A lower bound worked in full for H₂PCHS, (4e, 3o)

The model geometry is C1, with these bond lengths in Å: C–S 1.62; C–P 1.82; C–H1 1.10; P–H2 1.42; P–H3 1.42. Angles: S–C–P 126°, H1–C–P 113°, H2–P–C 98°, H3–P–C 98°. Dihedrals: S–C–P–H2 37°, H3–P–C–S 135°, H1–C–P–H2 −150°. H is the Coulomb Hamiltonian of 4 electrons in the 3 natural orbitals of a singlet CASSCF/def2-SVP solution, with 18 inner orbitals kept full.

Orbitals (main atomic weights):
1: mixed; S 3s 41%, S 3p 32%
2: π(C–S); S 3p 57%, C 2p 41%
3: π*(C–S); C 2p 54%, S 3p 42%

With E_pq = Σ_σ a†_pσ a_qσ, and leaving out the constant energy of the nuclei and inner orbitals, H = Σ h_pq E_pq + ½ Σ (pq|rs)(E_pq E_rs − δ_qr E_ps). The integrals below, rounded to whole millihartrees (mEh), define this finite model, whose lower bounds say nothing about the continuum. Those not related to them by permutation symmetry are zero.
h₁₁ = −1815, h₂₂ = −1517, h₃₃ = −1284, h₁₂ = 10, h₁₃ = 11, h₂₃ = 75
(11|11) = 423, (22|22) = 407, (33|33) = 417, (11|22) = 364, (11|33) = 376, (22|33) = 398
(12|12) = 33, (13|13) = 56, (23|23) = 121
(11|13) = −4, (11|23) = −40, (12|13) = −13, (12|22) = −2, (12|23) = −3, (12|33) = −3, (13|22) = −4, (13|23) = −2, (13|33) = −5, (23|33) = 27

Enclose its lowest singlet energy E by a trial state and a certificate short enough to check.

Energy bounds are rounded outwards (lower ones down, upper ones up), and floors on eigenvalues are rounded down. Gaps come from the printed energies.

The determinant Φ with occupations |220⟩ has E₀ = 2h₁₁ + 2h₂₂ + (11|11) + (22|22) + 4(11|22) − 2(12|12) = −4444. These orthogonal functions have its spin:
E₃₂²Φ/2, with coupling to Φ (23|23) = 121, lies −2h₂₂ + 2h₃₃ − (22|22) + (33|33) − 4(11|22) + 4(11|33) + 2(12|12) − 2(13|13) = 478 above it
E₃₁²Φ/2, with coupling to Φ (13|13) = 56, lies −2h₁₁ + 2h₃₃ − (11|11) + (33|33) − 4(11|22) + 4(22|33) + 2(12|12) − 2(23|23) = 1016 above it
On Φ and these, H − E₀ has the lower triangle [0; 121, 478; 56, 33, 1016]. The coefficients 1, −0.23, −0.05 give E ≤ −4444 − 32.6748/1.0554 ≤ −4474.95. Full CI, which is numerically exact, gives E ≤ −4474.993, so the correlation energy E₀ − E is 30.993 mEh.

On 4 electrons, H is a sum over pairs of K = (h + h′)/3 + v, where h and h′ act on the pair's two electrons and v is their repulsion. A singlet has on average 3 singlet and 3 triplet pairs. Each costs at least K's lowest eigenvalue for its spin (the D condition). The normalized pair 11 has 2×(−1815)/3 + 423 = −787.0, and 12 has (−1815 − 1517)/3 + 364 ± 33. Here are K's blocks, as rounded lower triangles, each with a floor on its eigenvalues that was proved by exact elimination.
Singlet 11, 12, 13, 22, 23, 33: [−787.0; 4.7, −713.7; −0.5, −28.0, −601.0; 33.0, 1.9, −4.2, −604.3; −18.4, −3.3, −1.7, 35.4, −414.7; 56.0, −2.8, −1.9, 121.0, 73.5, −439.0] ≥ −799.9
Triplet 12, 13, 23: [−779.7; −2.0, −713.0; −2.7, 2.3, −656.7] ≥ −779.9
So E ≥ −3×799.9 − 3×779.9 = −4739.4, a gap of 853% of the correlation energy.

Holes give the Q condition. The full shell has the Fock elements F₁₁ = −1815 + 423 + 2×364 − 33 + 2×376 − 56 = −1, F₂₂ = −1517 + 407 + 2×364 − 33 + 2×398 − 121 = 260, F₃₃ = −1284 + 417 + 2×376 − 56 + 2×398 − 121 = 504, F₁₂ = 4, F₁₃ = −3 and F₂₃ = 35, and the energy tr(h + F) = −3853. Its 2 holes have −F for h and the same repulsion, and form one singlet pair.
Singlet 11, 12, 13, 22, 23, 33: [425.00; −5.66, 138.00; −1.41, −88.00, −71.00; 33.00, −8.49, −4.24, −113.00; −18.38, −4.00, −9.00, −49.50, −245.00; 56.00, −2.83, −2.83, 121.00, −11.31, −591.00] ≥ −622.00
So E ≥ −3853 − 622.00 = −4475.00, which is exact but for rounding, since any state of one pair is allowed.